Which solvable potential comes closest to a Coulomb potential with core polarization?

In the continuum in three dimensions, H = −½∇² + V(r) in atomic units, with V(r) = −1/r − 3/(r² + 4)². With n radial nodes, bound the levels (n = 0, ℓ = 1), (n = 0, ℓ = 2), (n = 1, ℓ = 1) and (n = 2, ℓ = 0) by pointwise comparison with solvable potentials. Errors, in brackets, are relative to the binding energy.

Bounds are rounded outwards (lower ones down, upper ones up). Errors and the gap come from the printed numbers.

Let U be V plus the centrifugal term. If U − W ≥ c everywhere, min–max puts each level above c plus W's level, and U − W ≤ c puts it below. Each c is proved in interval arithmetic, for rounded parameters. Only some of the forms tried are listed. On each side the last is the best, leaving aside any that barely improves on a simpler one. Errors are measured from the middle of the node count's interval.

For n = 0, ℓ = 1, U = −1/r − 3/(r² + 4)² + 1/r², and a validated node count gives −0.13811 < E < −0.13810.
- The Kratzer form, W = ½[s(s − 1)/r² − b/r], has the level ½[−b²/(2n + 2s)²]. With s = 1.82 and b = 1.93: W = 0.7462/r² − 0.965/r and U − W ≥ −0.00203, tightest at r ≈ 2.4. Adding ½[−(1.93/3.64)²] ≈ −0.14057 gives E ≥ −0.1426 (3.3%).
- The Eckart form, W = ½[s(s − 1)α²/sinh²(αr) − bα coth(αr)], has the level ½[−b²/(2n + 2s)² − α²(n + s)²] if b > 2α(n + s)². With α = 0.12, s = 2 and b = 2.4: W = 0.0144/sinh²(0.12r) − 0.144 coth(0.12r) and U − W ≥ 0.06894, tightest at r ≈ 1.7 and 5.3. Adding ½[−(2.4/4)² − 0.24²] ≈ −0.20880 gives E ≥ −0.1399 (1.3%).
- Coulomb, with s = 2 and b = 2: W = 1/r² − 1/r and U − W ≤ 0, tightest at r = ∞. Adding ½[−(2/4)²] ≈ −0.1250 gives E ≤ −0.125 (9.5%).
- Kratzer, with s = 2.01 and b = 2.21: W = 1.01505/r² − 1.105/r and U − W ≤ 0.01782, tightest at r ≈ 4.0. Adding ½[−(2.21/4.02)²] ≈ −0.15111 gives E ≤ −0.1332 (3.6%).
The gap is 4.9%. This is how far the two best curves lie from U:
r | 1.4 | 2.5 | 4.2 | 6.6 | 9.7
probability inside r | 2% | 15% | 50% | 85% | 98%
Eckart, below | 0.00228 | 0.00153 | 0.00063 | 0.00081 | 0.00650
Kratzer, above | 0.03495 | 0.00678 | 0.00008 | 0.00358 | 0.00747

For n = 0, ℓ = 2, U = −1/r − 3/(r² + 4)² + 3/r², and a validated node count gives −0.056576 < E < −0.056575.
- Kratzer, with s = 2.88 and b = 1.9: W = 2.7072/r² − 0.95/r and U − W ≥ −0.002358, tightest at r ≈ 9.3. Adding ½[−(1.9/5.76)²] ≈ −0.054404 gives E ≥ −0.05677 (0.34%).
- Coulomb, with s = 3 and b = 2: W = 3/r² − 1/r and U − W ≤ 0, tightest at r = ∞. Adding ½[−(2/6)²] ≈ −0.05556 gives E ≤ −0.0555 (1.9%).
- Kratzer, with s = 3.01 and b = 2.04: W = 3.02505/r² − 1.02/r and U − W ≤ 0.001498, tightest at r ≈ 9.0. Adding ½[−(2.04/6.02)²] ≈ −0.057417 gives E ≤ −0.05591 (1.2%).

For n = 1, ℓ = 1, U = −1/r − 3/(r² + 4)² + 1/r², and a validated node count gives −0.05878 < E < −0.05877.
- Kratzer, with s = 1.83 and b = 1.95: W = 0.75945/r² − 0.975/r and U − W ≥ −0.00068, tightest at r ≈ 18. Adding ½[−(1.95/5.66)²] ≈ −0.05935 gives E ≥ −0.0601 (2.3%).
- Eckart, with α = 0.029, s = 1.88 and b = 2.04: W = 0.0006956752/sinh²(0.029r) − 0.02958 coth(0.029r) and U − W ≥ 0.00635, tightest at r ≈ 12. Adding ½[−(2.04/5.76)² − 0.08352²] ≈ −0.06620 gives E ≥ −0.0599 (1.9%).
- Coulomb, with s = 2 and b = 2: W = 1/r² − 1/r and U − W ≤ 0, tightest at r = ∞. Adding ½[−(2/6)²] ≈ −0.05556 gives E ≤ −0.0555 (5.6%).
- Kratzer, with s = 2.01 and b = 2.04: W = 1.01505/r² − 1.02/r and U − W ≤ 0.00163, tightest at r ≈ 8.5. Adding ½[−(2.04/6.02)²] ≈ −0.05742 gives E ≤ −0.0557 (5.2%).

For n = 2, ℓ = 0, U = −1/r − 3/(r² + 4)², and a validated node count gives −0.05843 < E < −0.05842.
- Coulomb, with s = 1 and b = 2.25: W = −1.125/r and U − W ≥ 0, tightest at r = ∞. Adding ½[−(2.25/6)²] ≈ −0.07031 gives E ≥ −0.0704 (20%).
- Kratzer, with s = 0.97 and b = 2.22: W = −0.01455/r² − 1.11/r and U − W ≥ 0, tightest at r ≈ 1.2 and ∞. Adding ½[−(2.22/5.94)²] ≈ −0.06984 gives E ≥ −0.0699 (20%).
- Eckart, with α = 0.049, s = 1 and b = 2.3: W = −0.05635 coth(0.049r) and U − W ≥ 0.02309, tightest at r ≈ 13. Adding ½[−(2.3/6)² − 0.147²] ≈ −0.08428 gives E ≥ −0.0612 (4.7%).
- Coulomb, with s = 1 and b = 2: W = −1/r and U − W ≤ 0, tightest at r = ∞. Adding ½[−(2/6)²] ≈ −0.05556 gives E ≤ −0.0555 (5.0%).
- Kratzer, with s = 1.01 and b = 2.03: W = 0.00505/r² − 1.015/r and U − W ≤ 0.00119, tightest at r ≈ 9.1. Adding ½[−(2.03/6.02)²] ≈ −0.05686 gives E ≤ −0.0556 (4.8%).

By these comparisons, the step from (n = 1, ℓ = 1) up to (n = 2, ℓ = 0) is between −0.0055 and 0.0043, which leaves their order open.